A two-dimensional electron and a repulsive charge in a magnetic field, with a flux line: moment bounds

In effective atomic units H = ½(p + A)² + 1/r in the continuum plane, with A_φ = ½r + (1/3)/r and no spin. Enclose E, the lowest level that goes as e^(imφ) with m = −3 and vanishes at the origin.

Bounds are rounded outwards (lower ones down, upper ones up). Gaps and percentages come from the printed numbers.

The radial potential is (32/9)/r² + 1/r − 4/3 + 0.125r². Without the charge, the lowest radial function is g = r^(8/3) exp(−0.25r²), at 0.5. Write E = 0.5 − b. Then b < 0, and g as a trial gives b ≥ −0.414 > −0.5.

The true radial function ψ is positive, so μⱼ = ∫rʲgψ dr are moments of a positive measure. Testing the equation against rʲg gives (b + ½j)μⱼ₊₁ = −μⱼ + ½j(j + 16/3)μⱼ₋₁. From μ₀ = 1,
  μ₁ = −1/b
  μ₂ = (−μ₁ + (19/6)μ₀)/(b + 0.5) = (6 + 19b)/[3b(1 + 2b)]
  μ₃ = (−μ₂ + (22/3)μ₁)/(b + 1) = (−28 − 63b)/[3b(1 + 2b)(1 + b)]
  μ₄ = (−μ₃ + (25/2)μ₂)/(b + 1.5) = (206 + 751b + 475b²)/[3b(1 + 2b)(1 + b)(3 + 2b)]
  μ₅ = (−μ₄ + (56/3)μ₃)/(b + 2) = (−5322 − 15973b − 8481b²)/[9b(1 + 2b)(1 + b)(3 + 2b)(2 + b)]
  μ₆ = (−μ₅ + (155/6)μ₄)/(b + 2.5) = (74504 + 296686b + 280617b² + 73625b³)/[9b(1 + 2b)(1 + b)(3 + 2b)(2 + b)(5 + 2b)]

So every Hankel determinant of the moments is positive. Each is cleared of positive factors here, and solved within the interval left so far.
  μ₀μ₂ − μ₁²: −3 + 19b² > 0, so b ≤ −0.39735.
  μ₁μ₃ − μ₂²: 48 + 93b − 211b² − 361b³ > 0, so b ≥ −0.40164.
  3×3, from μ₀ to μ₄: −522 − 207b + 10806b² + 16914b³ − 36400b⁴ − 86930b⁵ − 40432b⁶ > 0, so b ≤ −0.40039.
  3×3, from μ₁ to μ₅: 63000 + 634626b + 1981425b² + 278322b³ − 10023356b⁴ − 19458190b⁵ − 13799318b⁶ − 3361632b⁷ > 0, so b ≥ −0.40047.
  4×4, from μ₀ to μ₆: 20549268 + 297499500b + 1305641565b² + 573152436b³ − 11369699172b⁴ − 32160632328b⁵ − 15699419792b⁶ + 76910309336b⁷ + 176469675680b⁸ + 176484739184b⁹ + 95048189948b¹⁰ + 26729195744b¹¹ + 3072832000b¹² > 0, so b ≤ −0.40044.

To illustrate, take b a little off the final result. At b = −0.404, μ₁ to μ₃ are 2.47525, 7.20228 and 18.3717, and the matrix from μ₁ has pivots 2.48 and −2.6. At b = −0.397, μ₁ to μ₂ are 2.51889 and 6.28908, and the matrix from μ₀ has pivots 1.00 and −0.056. So both are excluded.

Exact root isolation continues this, with abs(b) taken at the last upper bound:
last moment | degree in b | b ≥ | b ≤ | gap/abs(b) | seconds
μ₂ | 2 | −0.414 | −0.397 | 0.042 | <0.001
μ₃ | 3 | −0.4017 | −0.3973 | 0.011 | 0.001
μ₄ | 6 | −0.4017 | −0.4003 | 0.0035 | 0.003
μ₅ | 7 | −0.400469 | −0.400398 | 1.8e-4 | 0.003
μ₆ | 12 | −0.400469 | −0.400442 | 6.7e-5 | 0.006
μ₇ | 14 | −0.4004445 | −0.4004423 | 5.5e-6 | 0.009
μ₈ | 20 | −0.40044445 | −0.40044365 | 2.0e-6 | 0.02
μ₉ | 22 | −0.400443738 | −0.400443657 | 2.0e-7 | 0.02
So 0.900443657 ≤ E ≤ 0.900443738. First-order theory gives b ≈ −√0.5·Γ(19/6)/Γ(11/3) ≈ −0.4133, which overstates the repulsion by 3.2%.